Quantum bond vibrations in a C₂₈H₁₆ skeleton with seven six-membered rings

In a Su–Schrieffer–Heeger model without Coulomb terms, 28 π electrons in all, each of spin ½, move on 28 carbon atoms, bonded along 1–2–3–4–5–6–7–8–9–10–1, 3–8, 4–20–21–22–23–24–19–20, 5–17–18–19, 6–14–15–16–17, 7–13–12–11–9, 14–28–27–26–25–15. The one-electron matrix h has −t on each of the 34 bonds, and each t is the coordinate of its own untruncated oscillator, with the potential (t − 1)²/κ and the quantum ω. In units of an unstrained bond's hopping, κ = 0.4 and ω = 0.2. Enclose the ground energy E, counted from the free oscillators' zero-point energy.

Bounds are rounded outwards (lower ones down, upper ones up), and both terms of a bond's energy are rounded so as to lower it. The tables' gaps come from the printed numbers.

At t = 1, det(x + h) = (x − 1)²(x + 1)²(x¹² − 12x¹⁰ + 52x⁸ − 102x⁶ + 91x⁴ − 30x² + 1)(x¹² − 20x¹⁰ + 152x⁸ − 554x⁶ + 1001x⁴ − 820x² + 225). The occupied Hückel levels are −2.650, −2.277, −2.236, −1.803, −1.743, −1.634, −1.323, −1.229, −1.157, −1.000, −1.000, −0.816, −0.729, −0.193, which before rounding give −39.581. A Lewis structure that doubles 1–10, 2–3, 4–20, 5–6, 7–13, 8–9, 11–12, 14–28, 15–25, 16–17, 18–19, 21–22, 23–24, 26–27, at t = 1.4, gives E ≤ −14·2.4 = −33.6.

At any geometry the electrons' energy is at least −tr|X|, with X = h − μ, and tr|X| ≤ tr(A + XA⁻¹X)/2 for every matrix A > 0. That is quadratic in the t's, so H lies above a set of softened harmonic oscillators. For μ = 0 and a diagonal A, each atom adds −A/2. A bond gains −ct², with c the mean of 1/A on its two atoms, and its ground energy is −c/(1 − κc) + (ω/2)(√(1 − κc) − 1).
A = 2, as in McClelland's bound, gives E ≥ −28·1 − 34(0.625 + 0.0106) = −49.6104. Better, take A = 1.8 on the 16 atoms with two bonds and 2.2 on the twelve atoms with three bonds:
ten bonds of type 2–2: c = 5/9, 1 − κc = 7/9, energy −0.7143 − 0.0119
twelve bonds of type 2–3: c = 50/99, 1 − κc = 79/99, energy −0.633 − 0.0107
twelve bonds of type 3–3: c = 5/11, 1 − κc = 9/11, energy −0.5556 − 0.0096
So E ≥ −(16·1.8 + 12·2.2)/2 − 10·0.7262 − 12·0.6437 − 12·0.5652 = −49.3688.

From above, relaxing the bonds to t = 1 + κp, with p the bond order, moves the levels to −3.22, −2.80, −2.75, −2.24, −2.17, −2.02, −1.65, −1.54, −1.45, −1.24, −1.20, −1.02, −0.94, −0.27, at an elastic cost of 4.712. From the unrounded levels, that determinant gives E ≤ −44.282, and mixing in states with one phonon and one electron–hole pair gives E ≤ −44.418 (50 ms). The unrounded levels' HOMO–LUMO gap goes from 0.387 to 0.536. The tables give upper minus lower bound relative to the upper bound's gain over Hückel, here 4.837. The choice A = |X|, with μ at the Fermi level, makes the inequality exact at one geometry. At the relaxed one its diagonal is 1.70, 1.59, 1.94, 1.85, 1.92, 1.85, 1.94, 1.92, 1.98, 1.58, 1.58, 1.70, 1.59, 1.92, 1.98, 1.48, 1.98, 1.48, 1.98, 1.92, 1.63, 1.66, 1.68, 1.61, 1.61, 1.68, 1.66, 1.63. The first two rows are worked above, and each later bound is a separate certificate with a full matrix A.
A | E ≥ | gap
a number | −49.6104 | 107%
by number of bonds | −49.3688 | 102%
|X| with every t ≈ 1.23 | −44.971 | 11%
|X| at the relaxed geometry | −44.905 | 10%
optimized (9 ms) | −44.871 | 9.4%

At the relaxed geometry the comparison potential touches the true one and is convex, so for classical nuclei that geometry is the global minimum (to 10⁻⁶ in energy). The optimized A leaves frequencies of 0.72 to 0.91 times ω. Against the determinant it loses 0.589, 4.4% of that in the potential's minimum and 95.6% in zero-point energy, while the phonon admixture gains 0.136. Uncertified:
bonds | Hückel p | relaxed t | mean t in the lower bound
1–2, 12–13 | 0.64 | 1.25 | 1.25
1–10, 11–12 | 0.70 | 1.28 | 1.28
2–3, 7–13 | 0.62 | 1.26 | 1.25
3–4, 6–7 | 0.45 | 1.17 | 1.18
3–8, 7–8, 8–9, 15–25, 19–24 | 0.53 | 1.21 | 1.21
4–5, 5–6, 14–28, 20–21 | 0.56 | 1.22 | 1.22
4–20, 6–14 | 0.54 | 1.22 | 1.21
5–17 | 0.47 | 1.19 | 1.18
9–10, 9–11 | 0.55 | 1.22 | 1.22
14–15, 19–20 | 0.49 | 1.20 | 1.20
15–16, 18–19 | 0.60 | 1.25 | 1.24
16–17, 17–18 | 0.58 | 1.23 | 1.23
21–22, 27–28 | 0.72 | 1.30 | 1.29
22–23, 26–27 | 0.59 | 1.23 | 1.23
23–24, 25–26 | 0.73 | 1.30 | 1.29

one change | range of relaxed t | E ≥, relaxed A | E ≥, optimized A | E ≤ | gap
ω = 0.03 | as above | −44.377 | −44.376 | −44.305 | 1.5%
ω = 0.3 | as above | −45.216 | −45.148 | −44.476 | 14%
ω = 0.5 | as above | −45.838 | −45.679 | −44.577 | 22%
ω = 1 | as above | −47.392 | −46.921 | −44.774 | 41%
κ = 0.1 | 1.04 to 1.07 | −40.927 | −40.923 | −40.795 | 11%
κ = 0.2 | 1.09 to 1.15 | −42.262 | −42.250 | −42.005 | 10%
κ = 0.3 | 1.13 to 1.23 | −43.587 | −43.565 | −43.213 | 9.7%
κ = 1.2 | 1.45 to 1.97 | unstable | −55.139 | −54.046 | 7.6%
κ = 1.5 | 1.52 to 2.25 | unstable | −58.951 | −57.670 | 7.1%